Rydberg blockade on a king's graph with vacancies (36 atoms), at detuning Δ = 0

36 atoms sit on a square grid of spacing 1 (dots are empty):
  1  .  2  .  .  3  .
  4  5  6  .  7  8  9
 10 11 12 13 14 15 16
  . 17  .  .  .  . 18
 19 20 21  . 22 23 24
 25 26 27 28 29 30 31
 32 33  . 34 35 36  .
A radius of 1.6 blockades 86 pairs. No such pair may be doubly excited. In units of half the Rabi frequency, H = −Σ σˣᵢ − Δk on the allowed configurations, where k counts excited atoms and Δ = 0. Bound the lowest energy E₀.

Bounds, including those on Hψ/ψ, ⟨k⟩ and the cliques' levels, are rounded outwards (lower ones down, upper ones up). Widths come from the printed bounds.

Keeping the blockade only inside the cliques {1}, {2}, {3,9}, {4,5,10,11}, {6,12,13}, {7,8,14,15}, {16,18}, {17,19}, {20,21,26,27}, {22}, {23,24,30,31}, {25,32,33}, {28,29,34,35}, {36} enlarges the space, which can only lower the energy. Each clique is then a superatom whose drive grows as √size, with lowest level −√4 = −2, −√3 > −1.733, −√2 > −1.415 and −√1 = −1, so E₀ ≥ −5×2 − 2×1.733 − 3×1.415 − 4×1 = −21.711. Keeping it inside the larger parts {1…18} and {19…36}, with 1264 and 851 states, certified diagonalization gives E₀ ≥ −9.002 − 8.504 = −17.506.

Off-diagonal elements are ≤ 0, so E₀ ≥ min Hψ/ψ for any ψ > 0 (Barta). The N(k) configurations with k excitations leave at most F(k) atoms free to be excited. Take ψ = 0.62ᵏ. Then Hψ/ψ (last column) is lowest for an excited set that leaves the most free:
k | N | F | −k/0.62 − 0.62F ≥
0 | 1 | 36 | −22.32
1 | 36 | 33 | −22.08
2 | 544 | 31 | −22.45
3 | 4511 | 28 | −22.2
4 | 22,606 | 26 | −22.58
5 | 71,485 | 22 | −21.71
6 | 145,711 | 20 | −22.08
7 | 193,428 | 18 | −22.46
8 | 167,932 | 14 | −21.59
9 | 95,412 | 12 | −21.96
10 | 35,301 | 9 | −21.71
11 | 8328 | 7 | −22.09
12 | 1175 | 4 | −21.84
13 | 84 | 2 | −22.21
14 | 2 | 0 | −22.59
So this ψ gives E₀ ≥ −22.59. From above, ψ = 0.5ᵏ weights the rows by N×0.25ᵏ, mostly k = 1 (2.8%), k = 2 (10.5%), k = 3 (21.8%), k = 4 (27.3%), k = 5 (21.6%), k = 6 (11.0%) and k = 7 (3.7%). The unrounded weights give ⟨k⟩ ≥ 4.059, so E₀ ≤ −(2/0.5)⟨k⟩ ≤ −16.23.

Now let ψ be any function of k. Barta gives E₀ ≥ −22.03 if every ratio r(k) = ψ(k+1)/ψ(k) has F(k)r(k) ≤ 22.03 − k/r(k−1). Rounding each down:
  r(0) = 22.03/36 → 0.6119
  r(1) = (22.03 − 1/0.6119)/33 → 0.618
  r(2) = (22.03 − 2/0.618)/31 → 0.6062
  r(3) = (22.03 − 3/0.6062)/28 → 0.61
  r(4) = (22.03 − 4/0.61)/26 → 0.5951
  r(5) = (22.03 − 5/0.5951)/22 → 0.6194
  r(6) = (22.03 − 6/0.6194)/20 → 0.6171
  r(7) = (22.03 − 7/0.6171)/18 → 0.5937
  r(8) = (22.03 − 8/0.5937)/14 → 0.611
  r(9) = (22.03 − 9/0.611)/12 → 0.6083
  r(10) = (22.03 − 10/0.6083)/9 → 0.6211
  r(11) = (22.03 − 11/0.6211)/7 → 0.617
  r(12) = (22.03 − 12/0.617)/4 → 0.6452
  r(13) = (22.03 − 13/0.6452)/2 → 0.9406
and finally 22.03 − 14/0.9406 ≈ 7.1 ≥ 0. This is a tridiagonal eigenproblem with squared off-diagonals (k+1)F(k) = 36, 66, 93, 112, 130, 132, 140, 144, 126, 120, 99, 84, 52, 28. Rayleigh's upper bound replaces F(k) by its mean (k+1)N(k+1)/N(k), giving 36, 60.4, 74.6, 80.2, 79.1, 73.4, 65.0, 55.6, 46.0, 37.0, 28.5, 20.3, 12.1, 4.67.

Barta's and Rayleigh's bounds, each optimized separately, with parameters counted after symmetry and widths relative to the 16.28 that driving provably gains:
  ψ(k), from the two tridiagonal eigenvalues (14 parameters): [−22.03, −16.28], 35%
The larger parts do better from below, and narrow that to [−17.506, −16.28], 7.5%.

Elsewhere ψ(k) gives [−7.86, −7.07] at Δ = −4, [−39.39, −31.19] at Δ = 2 and [−281.40, −280.23] at Δ = 20. For large Δ the ends approach −14Δ − 28/Δ and −14Δ − 4.67/Δ.